Two-electron density-matrix bounds for aminodiacetylene (C₄H₃N) with C4–N at 1.9 Å, (8e, 8o)

The model geometry is Cs, with these bond lengths in Å: C1–C2 1.20; C2–C3 1.35; C3–C4 1.22; C4–N 1.33; C1–H1 1.05; N–H2, N–H3 1.04. Angles: C2–C1–H1 180°, C1–C2–C3 180°, C2–C3–C4 180°, C3–C4–N 180°, H2–N–C4 115°, H2–N–H3 109°. From there C4–N is set to 1.9 Å, the pieces moving rigidly. H is the Coulomb Hamiltonian of 8 electrons in the 8 natural orbitals of a ¹A′ CASSCF/6-31G solution, with 13 inner orbitals (11 a′, 2 a″) kept full. This finite model is defined by its integrals in double precision, and its lower bounds say nothing about the continuum.

Orbitals (Cs labels; main atomic weights):
1 (a′): σ(C3–C4); C4 2s 30%, C3 2p 30%, C3 2s 20%
2 (a′): π(C3–C4); C3 2p 49%, C4 2p 48%
3 (a″): π(C3–C4); C4 2p 49%, C3 2p 48%
4 (a′): σ(C4–N); N 2p 47%, C4 2p 29%
5 (a′): σ*(C4–N); N 2p 42%, C4 2s 26%, C4 2p 21%
6 (a″): π*(C3–C4); C4 2p 50%, C3 2p 45%
7 (a′): π*(C3–C4); C4 2p 51%, C3 2p 43%
8 (a′): σ*(C3–C4); C3 2s 41%, C4 2p 27%, C4 2s 19%

The determinant Φ with occupations |22220000⟩ lies at −207.3291 hartree. E is H's lowest singlet eigenvalue, in millihartree (mEh) from there, and −E will be called the correlation energy. How closely does each positivity condition bound E, and what does it forbid?

Energy bounds are rounded outwards (lower ones down, upper ones up). The gaps and percentages that follow come from the printed numbers, and are rounded down where marked ≥.

⟨H⟩ is linear in the one- and two-electron density matrices (the moments), so its minimum under conditions that every state obeys is a lower bound, here certified in interval arithmetic. The minimizing moments are called the optimum. With annihilators a, occupations n = a†a and their total N, ⟨B†B⟩ ≥ 0 for any linear combination B of monomials aa (D), a†a† (Q) or a†a (G). For aaa (T1) or a†aa (T2), the three-electron terms cancel in ⟨B†B + BB†⟩ ≥ 0. The moments are spin-invariant, and obey the sum rules ⟨X(N − 8)⟩ = ⟨XS_z⟩ = 0 for X = 1 or a†a. So the 8 electrons form 10 singlet and 18 triplet pairs, as do the 8 holes. The 616 distinct moments fill blocks of these sizes.
operators | A′ | A″
D, Q, spin 0 | 24 | 12
D, Q, spin 1 | 16 | 12
G, spin 0 | 40 | 24
G, spin 1 | 40 | 24
T1, spin 1/2 | 94 | 74
T1, spin 3/2 | 26 | 30
T2, spin 1/2 | 288 | 224
T2, spin 3/2 | 120 | 104

H couples Φ by V = 177 mEh to a function with occupations |22202000⟩ that lies Δ = 754 above it, so those two alone reach about Δ/2 − √(V² + Δ²/4) = −39. Full CI (924 ¹A′ functions) gives a state Ψ with the leading weights |22220000⟩ 0.873, |22202000⟩ 0.042, |21120110⟩ 0.018, |22020200⟩ 0.016, |20220020⟩ 0.015, |22111100⟩ 0.0050 and occupations 1.980, 1.929, 1.928, 1.894, 0.109, 0.071, 0.071, 0.017. Ψ proves E ≤ −163.520 and is numerically exact, so a lower bound's gap to that is its own slack. Among cheaper upper bounds, CISD (87 functions) gives −147.6, CISDT (299 functions) gives −148.4 and CISDTQ (625 functions) gives −162.79.

In the ladder, Pauli caps each spin orbital at one electron. An eigenvalue is the least value of a condition's mean square over B with coefficients of norm 1, and the last column has those below −10⁻⁵ of the next two conditions, at each optimum.
conditions | E ≥ | gap | gap over −E | seconds | eigenvalues
D | −4444 | 4280.48 | 2618% | 0.4 | Q −2.9, G −12
D+Pauli | −2869 | 2705.48 | 1655% | 0.3 | Q −1.0, G −6.0
DQ | −957 | 793.48 | 485% | 0.4 | G −2.1, T1 −0.38
DG | −189.8 | 26.28 | 16% | 0.6 | Q −0.075, T1 −0.073
DQG | −181.96 | 18.44 | 11% | 0.5 | T1 −0.012, T2 −0.015
DQG+T1 | −170.75 | 7.23 | 4.4% | 1.3 | T2 −0.0033
DQG+T2 | −164.768 | 1.248 | 0.76% | 7.2 | T1 −0.00002
DQG+T1+T2 | −164.767 | 1.247 | 0.76% | 8.7 | –

D alone lets orbital 1 [σ(C3–C4)] hold 3.79 electrons, and Pauli closes 37% of the D gap.

The D+Pauli optimum violates Q, for example on orbital 1 [σ(C3–C4)]. For B = a†₁↑a†₁↓, B†B = (1−n₁↑)(1−n₁↓) = 1 − n₁↑ − n₁↓ + n₁↑n₁↓ has the mean 0.002 in Ψ, but −0.985 in that optimum. In all, Q closes 71% of the D+Pauli gap. Imposing this inequality alone gives E ≥ −2678, or 10% of the gain from Q.

The DQ optimum violates G, for example on orbitals 1 [σ(C3–C4)], 4 [σ(C4–N)], 5 [σ*(C4–N)] and 8 [σ*(C3–C4)]. Take B₁ = a†₈↑a₄↓ and B₂ = a†₁↑a₅↓.
rounded mean of | Ψ | DQ
B₁†B₁ = n₄↓(1−n₈↑) = n₄↓ − n₄↓n₈↑ | 0.940 | 0.662
B₂†B₂ = (1−n₁↑)n₅↓ = n₅↓ − n₁↑n₅↓ | 0.002 | 0.075
B₁†B₂ = a†₄↓a₈↑a†₁↑a₅↓ = a†₁↑a†₄↓a₈↑a₅↓ | 0.009 | 0.591
In the last column the cross term's size exceeds the Cauchy–Schwarz limit √(0.662×0.075) = 0.223. For B = B₁ − B₂, ⟨B†B⟩ = 0.662 + 0.075 − 2×0.591 = −0.445, against 0.924 in Ψ. In all, G closes 98% of the DQ gap. Imposing this 2×2 block alone gives E ≥ −932, or 3.2% of the gain from G. All of G on these 4 orbitals gives E ≥ −851, or 14% of that gain.

The DG optimum violates Q, for example on orbitals 3 [π(C3–C4)], 4 [σ(C4–N)] and 5 [σ*(C4–N)]. Take B₁ = a†₅↑a†₅↓, B₂ = a†₄↑a†₄↓ and B₃ = a†₃↑a†₃↓.
rounded mean of | Ψ | DG
B₁†B₁ = (1−n₅↑)(1−n₅↓) = 1 − n₅↑ − n₅↓ + n₅↑n₅↓ | 0.937 | 0.924
B₂†B₂ = (1−n₄↑)(1−n₄↓) = 1 − n₄↑ − n₄↓ + n₄↑n₄↓ | 0.046 | 0.048
B₃†B₃ = (1−n₃↑)(1−n₃↓) = 1 − n₃↑ − n₃↓ + n₃↑n₃↓ | 0.020 | 0.019
B₁†B₂ = a₅↓a₅↑a†₄↑a†₄↓ = a†₄↑a†₄↓a₅↓a₅↑ | −0.205 | −0.223
B₁†B₃ = a₅↓a₅↑a†₃↑a†₃↓ = a†₃↑a†₃↓a₅↓a₅↑ | −0.016 | −0.067
B₂†B₃ = a₄↓a₄↑a†₃↑a†₃↓ = a†₃↑a†₃↓a₄↓a₄↑ | 0.005 | −0.007
For B = B₁ + 3B₂ + 2B₃, the last column gives ⟨B†B⟩ = 0.924 + 9×0.048 + 4×0.019 − 6×0.223 − 4×0.067 − 12×0.007 = −0.258, against 0.197 in Ψ. In all, Q closes 30% of the DG gap. Imposing this 3×3 block alone gives E ≥ −189.1, or 8.9% of the gain from Q. All of Q on these 3 orbitals gives E ≥ −188.1, or 22% of that gain.

The DQG optimum violates T1, for example on orbitals 4 [σ(C4–N)], 5 [σ*(C4–N)] and 7 [π*(C3–C4)]. For B = a₇↑a₅↑a₄↓ (braces are anticommutators), {B†, B} = n₄↓n₅↑n₇↑ + (1−n₄↓)(1−n₅↑)(1−n₇↑) = 1 − n₄↓ − n₅↑ − n₇↑ + n₄↓n₅↑ + n₄↓n₇↑ + n₅↑n₇↑ has the mean 0.003 in Ψ, but −0.003 in that optimum. In all, T1 closes 61% of the DQG gap. Imposing this inequality alone gives E ≥ −181.91, or 0.4% of the gain from T1. All of T1 on these 3 orbitals gives E ≥ −181.63, or 2.9% of that gain.

The DQG optimum violates T2, for example on orbitals 3 [π(C3–C4)], 4 [σ(C4–N)], 5 [σ*(C4–N)] and 6 [π*(C3–C4)]. Take B₁ = a†₆↓a₅↓a₅↑ and B₂ = a†₃↓a₅↑a₄↓.
rounded mean of | Ψ | DQG
{B₁†, B₁} = n₅↑n₅↓(1−n₆↓) + (1−n₅↑)(1−n₅↓)n₆↓ = n₆↓ + n₅↑n₅↓ − n₅↑n₆↓ − n₅↓n₆↓ | 0.0746 | 0.0743
{B₂†, B₂} = (1−n₃↓)n₄↓n₅↑ + n₃↓(1−n₄↓)(1−n₅↑) | 0.0060 | 0.0021
{B₁†, B₂} = −[n₅↑ + (1−n₅↑)]a†₃↓a†₅↓a₆↓a₄↓ = −a†₃↓a†₅↓a₆↓a₄↓ | −0.0141 | −0.0188
In the last column the cross term's size exceeds the Cauchy–Schwarz limit √(0.0743×0.0021) = 0.0125. For B = B₁ + 3B₂, ⟨B†B + BB†⟩ = 0.0743 + 9×0.0021 − 6×0.0188 = −0.0196, against 0.0440 in Ψ. In all, T2 closes 93% of the DQG gap. Imposing this 2×2 block alone gives E ≥ −181.94, or 0.1% of the gain from T2. All of T2 on these 4 orbitals gives E ≥ −181.47, or 2.9% of that gain.

The DQG+T1 optimum violates T2, for example on orbitals 2, 3 [π(C3–C4)], 5 [σ*(C4–N)], 6, 7 [π*(C3–C4)] and 8 [σ*(C3–C4)]. Take B₁ = a†₂↓a₇↑a₃↑, B₂ = a†₇↓a₇↑a₆↑, B₃ = a†₈↓a₈↑a₆↑ and B₄ = a†₅↓a₆↑a₅↑, with {B₁†, B₃} = {B₁†, B₄} = 0.
rounded mean of | Ψ | DQG+T1
{B₁†, B₁} = (1−n₂↓)n₃↑n₇↑ + n₂↓(1−n₃↑)(1−n₇↑) = n₂↓ − n₂↓n₃↑ − n₂↓n₇↑ + n₃↑n₇↑ | 0.04282 | 0.04870
{B₂†, B₂} = n₆↑n₇↑(1−n₇↓) + (1−n₆↑)(1−n₇↑)n₇↓ | 0.01041 | 0.01065
{B₃†, B₃} = n₆↑n₈↑(1−n₈↓) + (1−n₆↑)(1−n₈↑)n₈↓ | 0.00457 | 0.00420
{B₄†, B₄} = n₅↑(1−n₅↓)n₆↑ + (1−n₅↑)n₅↓(1−n₆↑) | 0.00469 | 0.00411
{B₁†, B₂} = [n₇↑ + (1−n₇↑)]a†₃↑a†₇↓a₆↑a₂↓ = a†₃↑a†₇↓a₆↑a₂↓ | −0.01316 | −0.01467
{B₂†, B₃} = [n₆↑ + (1−n₆↑)]a†₇↑a†₈↓a₈↑a₇↓ = a†₇↑a†₈↓a₈↑a₇↓ | −0.00186 | −0.00230
{B₂†, B₄} = −[n₆↑ + (1−n₆↑)]a†₅↓a†₇↑a₇↓a₅↑ = −a†₅↓a†₇↑a₇↓a₅↑ | 0.00344 | 0.00451
{B₃†, B₄} = −[n₆↑ + (1−n₆↑)]a†₅↓a†₈↑a₈↓a₅↑ = −a†₅↓a†₈↑a₈↓a₅↑ | 0.00063 | 0.00095
For B = B₁ + 3B₂ + 2B₃ − 3B₄, the last column gives ⟨B†B + BB†⟩ = 0.04870 + 9×0.01065 + 4×0.00420 + 9×0.00411 − 6×0.01467 − 12×0.00230 − 18×0.00451 − 12×0.00095 = −0.00986, against 0.02624 in Ψ. In all, T2 closes 83% of the DQG+T1 gap. Imposing this 4×4 block alone gives E ≥ −170.73, or 0.3% of the gain from T2. All of T2 on these 6 orbitals gives E ≥ −170.64, or 1.8% of that gain.

The optima's moments, here and above, are uncertified. In this selection, n with no arrow counts both spins, and S is an orbital's spin.
rounded mean of | Ψ | DQG+T1+T2 | DQG+T1 | DQG | DQ
n₁ | 1.980 | 1.980 | 1.978 | 1.976 | 1.582
n₂ | 1.929 | 1.927 | 1.920 | 1.913 | 1.577
n₃ | 1.928 | 1.926 | 1.919 | 1.911 | 1.578
n₄ | 1.894 | 1.893 | 1.889 | 1.885 | 1.574
n₅ | 0.109 | 0.111 | 0.117 | 0.127 | 0.429
n₆ | 0.071 | 0.074 | 0.079 | 0.083 | 0.422
n₇ | 0.071 | 0.073 | 0.078 | 0.083 | 0.423
n₈ | 0.017 | 0.018 | 0.019 | 0.022 | 0.415
a†₅↑a†₅↓a₄↓a₄↑ | −0.205 | −0.206 | −0.209 | −0.212 | −0.107
a†₆↑a†₆↓a₃↓a₃↑ | −0.132 | −0.133 | −0.137 | −0.137 | −0.526
a†₇↑a†₇↓a₂↓a₂↑ | −0.129 | −0.131 | −0.135 | −0.135 | −0.524
S₃·S₆ | −0.013 | −0.013 | −0.014 | −0.014 | 0.111
S₂·S₇ | −0.013 | −0.013 | −0.014 | −0.013 | 0.111

So −164.767 ≤ E ≤ −163.520. CISD provably holds at least 147.6/181.96 ≥ 81.1% of the correlation energy by DQG, and 147.6/164.767 ≥ 89.5% by DQG+T1+T2.